Three strictly correlated electrons in a row of three Gaussian dots

On a continuous line, the density ρ is a sum of normalized peaks, with weights 0.75 for exp(−x²), 1.25 for exp(−0.25(x − 3)²) and 1 for exp(−(x − 6)²). Pairs at distance d repel with w = 1/(d + 1). V is the least mean repulsion of any plan, a joint distribution of the three positions with density ρ.

Bounds on the repulsion are rounded outwards (lower ones down, upper ones up), but the terms of a sum to the nearest. Gaps come from the printed numbers.

Let N(x) be the mean number to the left of x. For falling, convex w, Seidl's plan is optimal (Colombo, De Pascale and Di Marino): draw t uniformly from (0, 1), and put the electrons where N(x) = t, t + 1 and t + 2. It keeps the count in every interval as steady as whole numbers allow. Here the electrons' territories meet at x = 1.82 and 5.06.

To bound its energy, cut t into K equal slices. Since w is convex, a pair's mean repulsion in a slice is at least w at its mean distance (Jensen), and at most the chord of w there, drawn across all distances that the positions' ranges allow (w at the least, if they are unbounded). For K = 5, with the chords from unrounded positions:
t | ranges of the positions | mean positions | repulsion ≥ | ≤
0 to 0.2 | −∞ to −0.47, 1.82 to 2.49, 5.06 to 5.52 | −0.89, 2.17, 5.30 | 0.2463 + 0.1391 + 0.2421 ≥ 0.627 | 0.704
0.2 to 0.4 | −0.47 to 0.01, 2.49 to 3.07, 5.52 to 5.87 | −0.22, 2.79, 5.70 | 0.2494 + 0.1445 + 0.2558 ≥ 0.649 | 0.659
0.4 to 0.6 | 0.01 to 0.46, 3.07 to 3.66, 5.87 to 6.21 | 0.23, 3.36, 6.04 | 0.2421 + 0.1468 + 0.2717 ≥ 0.660 | 0.670
0.6 to 0.8 | 0.46 to 1.04, 3.66 to 4.36, 6.21 to 6.61 | 0.73, 4.00, 6.40 | 0.2342 + 0.1499 + 0.2941 ≥ 0.678 | 0.693
0.8 to 1 | 1.04 to 1.82, 4.36 to 5.06, 6.61 to ∞ | 1.43, 4.73, 7.01 | 0.2326 + 0.1520 + 0.3049 ≥ 0.689 | 0.804

Averaging over the slices, with the last upper bound standing for V in gap/V:
K | V ≥ | V ≤ | gap/V | time
1 | 0.658 | 2.237 | 239% | 0.01 s
2 | 0.660 | 0.906 | 37% | 0.01 s
5 | 0.6606 | 0.7060 | 6.9% | 0.03 s
20 | 0.6614 | 0.6660 | 0.70% | 0.08 s
100 | 0.66155 | 0.66202 | 0.071% | 0.5 s
500 | 0.661570 | 0.661634 | 0.0097% | 2 s

The dual certificate is the Kantorovich potential u, whose slope at x is the leftward force from the other electrons when one is at x. With u(−∞) = 0, uncertified and from unrounded positions:
x | ρ | N(x) | the others | u′ | u
−1.5 | 0.047 | 0.014 | 1.9, 5.1 | 0.070 | 0.363
−1 | 0.16 | 0.062 | 2.0, 5.2 | 0.080 | 0.401
−0.5 | 0.35 | 0.188 | 2.5, 5.5 | 0.084 | 0.442
0 | 0.46 | 0.396 | 3.1, 5.9 | 0.082 | 0.484
0.5 | 0.40 | 0.618 | 3.7, 6.2 | 0.078 | 0.524
1 | 0.29 | 0.789 | 4.3, 6.6 | 0.077 | 0.563
1.5 | 0.25 | 0.918 | 4.8, 7.0 | 0.078 | 0.601
2 | 0.28 | 1.048 | −1.1, 5.2 | −0.003 | 0.627
2.5 | 0.33 | 1.202 | −0.5, 5.5 | −0.002 | 0.625
3 | 0.35 | 1.375 | 0.0, 5.8 | 0.007 | 0.626
3.5 | 0.33 | 1.548 | 0.3, 6.1 | 0.019 | 0.633
4 | 0.28 | 1.703 | 0.7, 6.4 | 0.032 | 0.645
4.5 | 0.26 | 1.836 | 1.2, 6.7 | 0.044 | 0.664
5 | 0.34 | 1.980 | 1.7, 7.5 | 0.028 | 0.685
5.5 | 0.51 | 2.192 | −0.5, 2.5 | −0.082 | 0.652
6 | 0.60 | 2.479 | 0.2, 3.3 | −0.094 | 0.608
6.5 | 0.46 | 2.752 | 0.9, 4.2 | −0.113 | 0.556
7 | 0.21 | 2.918 | 1.5, 4.8 | −0.121 | 0.496
7.5 | 0.062 | 2.982 | 1.8, 5.0 | −0.104 | 0.440

Moving the peaks, with their shapes fixed (K = 200):
centres | V ≥ | V ≤
0, 1.5, 3 | 0.94926 | 0.94966
0, 2.25, 4.5 | 0.78715 | 0.78743
0, 4.5, 9 | 0.49457 | 0.49471
0, 6, 12 | 0.39665 | 0.39680